Relaxation rate of a kinetically constrained spin chain

In equilibrium the sites of an infinite chain independently hold 0 or 1, with probabilities 1/2 and 1/2. Site i is redrawn at rate 1 in the surroundings ·00, at rate 2 in the surroundings ·10 and at rate 3 in the surroundings ·11 (the dot is site i), and is frozen otherwise. Bound the generator's gap Δ.

All bounds are rounded outwards (lower ones down, upper ones up). The percentage width comes from the printed bounds, as does the percentage after “at least”, which is rounded down.

Minus the generator is H = Σhᵢ, where hᵢ = g(1 − average over site i), and the rate g depends on the context, which is written with a dot for that site. A site with 11 on its right is always mobile, so that string can spread to free any site, and only constants are invariant.

On 2 free sites (in parentheses) between fixed ones, the nonzero blocks of H are
(00,01,10,11)00: [[2,−1,−1,0], [−1,3,0,−2], [−1,0,2,−1], [0,−2,−1,3]]/2, characteristic polynomial x(x − 1)(2x² − 8x + 7), eigenvalues 0, 1, (4 − √2)/2, (4 + √2)/2
(00,10)01: [[1,−1], [−1,1]]/2, eigenvalues 0, 1
(00,01,10,11)10: [[2,−2,0,0], [−2,5,0,−3], [0,0,2,−2], [0,−3,−2,5]]/2, characteristic polynomial x(x − 2)(x² − 5x + 3), eigenvalues 0, (5 − √13)/2, 2, (5 + √13)/2
(00,01,10,11)11: [[3,−3,0,0], [−3,6,0,−3], [0,0,3,−3], [0,−3,−3,6]]/2, characteristic polynomial x(x − 3)(2x² − 12x + 9), eigenvalues 0, (6 − 3√2)/2, 3, (6 + 3√2)/2
(01,11)01: [[1,−1], [−1,1]], eigenvalues 0, 2

On 3 free sites, the slowest blocks of H are
(000,001,010,011,100,101,110,111)10: [[3,−2,0,0,−1,0,0,0], [−2,5,0,−3,0,0,0,0], [0,0,4,−2,0,0,−2,0], [0,−3,−2,8,0,0,0,−3], [−1,0,0,0,3,−2,0,0], [0,0,0,0,−2,5,0,−3], [0,0,−2,0,0,0,4,−2], [0,0,0,−3,0,−3,−2,8]]/2, characteristic polynomial x(x − 2)(x² − 5x + 3)(2x⁴ − 26x³ + 111x² − 185x + 97), eigenvalues 0, (5 − √13)/2, 0.971, 2, 2.48, …
(000,001,010,011,100,101,110,111)11: [[4,−3,0,0,−1,0,0,0], [−3,6,0,−3,0,0,0,0], [0,0,5,−3,0,0,−2,0], [0,−3,−3,9,0,0,0,−3], [−1,0,0,0,4,−3,0,0], [0,0,0,0,−3,6,0,−3], [0,0,−2,0,0,0,5,−3], [0,0,0,−3,0,−3,−3,9]]/2, characteristic polynomial x(x − 3)(2x² − 12x + 9)(4x⁴ − 60x³ + 296x² − 558x + 315), eigenvalues 0, (6 − 3√2)/2, 0.977, 2.75, 3, …
(001,011,101,111)01: [[2,−2,0,0], [−2,5,0,−3], [0,0,2,−2], [0,−3,−2,5]]/2, characteristic polynomial x(x − 2)(x² − 5x + 3), eigenvalues 0, (5 − √13)/2, 2, (5 + √13)/2

A short certificate, checked exactly, is M = 0.38{h₁,h₂} + 0.38{h₂,h₃} + 0.24{h₃,h₄} + 0.4{h₁,h₃} + 0.6{h₂,h₄} + {h₁,h₄} + ΣᵢΣ_P aᵢ(P) g(P) Pᵢ ≥ 0, where h = Σg(P) P, with one projector P for each context:
context | g | a₁, a₂, a₃, a₄ | g − Σa
·00 | 1 | 0.4, 0, 0.01, 0.02 | 0.57
·10 | 2 | −0.05, 0.65, 0.6, 0.23 | 0.57
·11 | 3 | 0.5, 0.75, 0.85, 0.33 | 0.57
The anticommutators have total weight 1 at each distance up to 3, as in H², and farther terms commute and have products ≥ 0. So the translates of M add up to at most H² − 0.57H, and Δ ≥ 0.57.

Upper bounds. A test function Σₓe^(ikx)uₓ gives Δ ≤ f/S, its Dirichlet form over its variance, per site. Below, [w] is 1 where the string w occurs and 0 elsewhere. For u = [00] at k = 0, f sums probability × rate × |change|² over one direction of each move that contributes: 0(1→0)00 1/16 × 1/2 × 4; 0(1→0)10 1/16 × 1 × 1; 0(1→0)11 1/16 × 3/2 × 1; 1(1→0)00 1/16 × 1/2 × 1. S is the Fourier sum of the covariances at all distances. The best few distinct bounds from each length of string, with k the best multiple of π/2 or π/3 for each u:
u | mean | covariance at distance 0, 1, … | k | S | f | Δ ≤
[0] | 1/2 | 1/4 | 0 | 1/4 | 3/8 | 3/2
[00] | 1/4 | 3/16, 1/16 | 0 | 5/16 | 5/16 | 1
[01] | 1/4 | 3/16, −1/16 | π | 5/16 | 13/16 | 13/5
[000] | 1/8 | 7/64, 3/64, 1/64 | 0 | 15/64 | 5/16 | 4/3
[101] | 1/8 | 7/64, −1/64, 1/64 | π | 11/64 | 1/4 | 16/11
[1010] | 1/16 | 15/256, −1/256, 3/256, −1/256 | π | 25/256 | 5/32 | 8/5
[00000] | 1/32 | 31/1024, 15/1024, 7/1024, 3/1024, … | 0 | 83/1024 | 85/512 | 170/83
[000000] | 1/64 | 63/4096, 31/4096, 15/4096, 7/4096, … | 0 | 177/4096 | 217/2048 | 434/177
Optimizing u on 2, 3, 7, 9 sites (2, 4, 64, 256 parameters, 0.7 s) gives Δ ≤ 1, 0.972, 0.941197, 0.941189.

Lower bounds. Let εₘ be the least nonzero level of m consecutive terms with the worst fixed boundary. Terms more than 2 apart commute, so their products are ≥ 0, and ‖h‖ ≤ 3. Squaring the block and adding its translates, as Knabe did, then gives Δ ≥ (mεₘ − 2² × 3)/(m − 2), which no length below makes positive. More flexibly, a semidefinite program makes Σᵢⱼhᵢhⱼ/(m − |i − j|) − γΣhᵢ/m + Y⊗1 − 1⊗Y ≥ 0 on the block, where Y acts on the excited states of m − 1 terms, within each class of strings that they connect. Over all translates Y cancels and only distant products are missing, so H² ≥ γH and Δ ≥ γ.
m | largest matrix | εₘ ≥ | that boundary | unknowns in Y | γ | seconds
3 | 8 | 0.6972 | …10 | 20 | 0.775 | 0.04
4 | 16 | 0.6972 | …10 | 96 | 0.9338 | 0.06
5 | 32 | 0.6972 | …10 | 416 | 0.9401 | 0.2
6 | 64 | 0.6972 | …10 | 1728 | 0.941146 | 2
7 | 128 | 0.6972 | …10 | – | not run | 0.05
8 | 256 | 0.6972 | …10 | – | not run | 0.1

What mattered at m = 6. Each version of that inequality is limited by a worst block state (uncertified), whose products at distance 0, 1, … add up to about the best γ, in units of its energy. With Y = 0 it has ≈0, ≈0, ≈0, 19, 50, 31% of its energy on successive terms (averaged over degenerate states), whereas Y forces equal shares.
version | % of its energy in the leading contexts | products by distance | γ
Y = 0 | ·10: 62, ·11: 38 | 2.383, −2.021, ≈0, ≈0, ≈0, ≈0 | 0.362
no products beyond distance 2 | ·11: 45, ·00: 28, ·10: 27 | 2.168, −1.187, −0.080 | 0.900
full | ·11: 39, ·00: 36, ·10: 25 | 2.039, −1.044, −0.070, 0.015, 0.001, 0.0003 | 0.941146

So 0.941146 ≤ Δ ≤ 0.941189, a width of 0.0046% of the upper bound. The level ε₈ ≤ 0.6973, with ≈0, ≈0, ≈0, ≈0, ≈0, 18, 50, 32% of its energy on successive terms (averaged over its degenerate states), lies at least 25% below Δ: the ends put it inside the bulk gap.